Temple and Schur bounds for Ni₄Cr as a cubane with a dangling site

Sites 1, 2, 3, 4 are Ni²⁺ (s = 1); site 5 is Cr³⁺ (s = 3/2). H = Σ J Sᵢ·Sⱼ over 7 bonds (model values, cm⁻¹):
J = 20 on 4–5
J = 9 on 1–2, 2–3
J = 8 on 1–4, 2–4, 3–4
J = −8 on 1–3
Bound E(S), the lowest energy of total spin S, and find the ground state's spin.

Bounds are rounded outwards (lower ones down, upper ones up), and the squared elements w and the terms of Schur's sum are rounded up. Errors and differences come from the printed numbers.

With S(…) summing spins, H is H₀ = −8 S₁·S₃ + 9 S(1,3)·S₂ + 8 S(1,2,3,5)·S₄ plus V = 12 S₄·S₅. If S(1,3), S(1,2,3) and S(1,2,3,5) have spins a, b and c, H₀ has Kambe's levels ε = −8.5 a(a+1) + 4.5 b(b+1) − 4 c(c+1) + 4 S(S+1) − 1. Also 12 S₄·S₅ ≥ −12×1×(3/2 + 1) = −30.

By Weyl, a sector's nth level is at least its nth ε − 30; ρ is this bound for n = 2. Its first Kambe state has ⟨H⟩ = η ≥ E, where each bond of V adds J × projection factors × the dot product of the groups it joins. V's squared elements w to other states follow from 6j symbols, and only nonzero ones are listed. Temple gives E ≥ η − Σw/(ρ − η) if η < ρ. The Schur complement gives E ≥ L if L < ρ and Σ w/(ε − 30 − L) ≤ η − L.

S = 3/2, 18 multiplets: (a, b, c) = (2, 1, 5/2) at ε = −63, (2, 2, 5/2) at −45, (2, 1, 3/2) at −43, (2, 1, 1/2) at −31, …
  η = −63 + 12×(3/5)×(−7/2) = −88.2, and ρ = −75.
  To (2, 1, 3/2) at −43: w = 12²×27/50 = 77.76
  Temple: E ≥ −88.2 − 77.76/13.2 ≥ −94.10, worse than Weyl's −93.
  Schur: L = −92.25 works, as 77.76/19.25 ≤ 4.04 ≤ 4.05.

S = 1/2, 12 multiplets: (a, b, c) = (2, 1, 3/2) at ε = −55, (2, 1, 1/2) at −43, (2, 2, 3/2) at −37, (1, 0, 3/2) at −30, …
  η = −55 + 12×(11/15)×(−5/2) = −77, and ρ = −73.
  To (2, 1, 1/2) at −43: w = 12²×5/9 = 80
  Temple: E ≥ −77 − 80/4 ≥ −97.00, worse than Weyl's −85.
  Schur: L = −84.17 works, as 80/11.17 ≤ 7.163 ≤ 7.17.

S = 5/2, 16 multiplets: (a, b, c) = (2, 2, 7/2) at ε = −53, (2, 1, 5/2) at −43, (2, 3, 7/2) at −26, (2, 2, 5/2) at −25, …
  η = −53 + 12×(3/7)×(−9/2) = −533/7, between −76.143 and −76.142, and ρ = −73.
  To (2, 2, 5/2) at −25: w = 12²×40/49 < 117.6
  Temple: E ≥ −76.143 − 117.6/3.142 ≥ −113.58, worse than Weyl's −83.
  Schur: L = −80.72 works, as 117.6/25.72 ≤ 4.573 ≤ 4.577.

Diagonalization certifies −90.37842 ≤ E(3/2) ≤ −90.37841. Errors from that upper end, relative to η − E ≈ −88.2 + 90.37841 = 2.17841, with Schur and Ritz keeping the lowest Kambe states exactly:
  Weyl: ≥ −93 (120%)
  Temple: ≥ −94.10 (171%)
  1 to 2 states: ≥ −92.25 (86%), ≤ −88.2 (100%)
  3 states: ≥ −90.63 (12%), ≤ −90.22 (7.3%)
  5 states: ≥ −90.37842 (<0.01%), ≤ −90.37841 (<0.01%)
Second-order perturbation theory, −88.2 − 77.76/20 ≈ −92.09, is too low by 79% of η − E.

For other spins Weyl gives E(7/2) ≥ −64 from (2, 3, 9/2), E(9/2) ≥ −28 from (2, 3, 9/2), E(11/2) ≥ 16 from (2, 3, 9/2). So S = 3/2 is lowest, by between −84.17 + 90.37841 = 6.20841 and −77 + 90.37842 = 13.37842 cm⁻¹.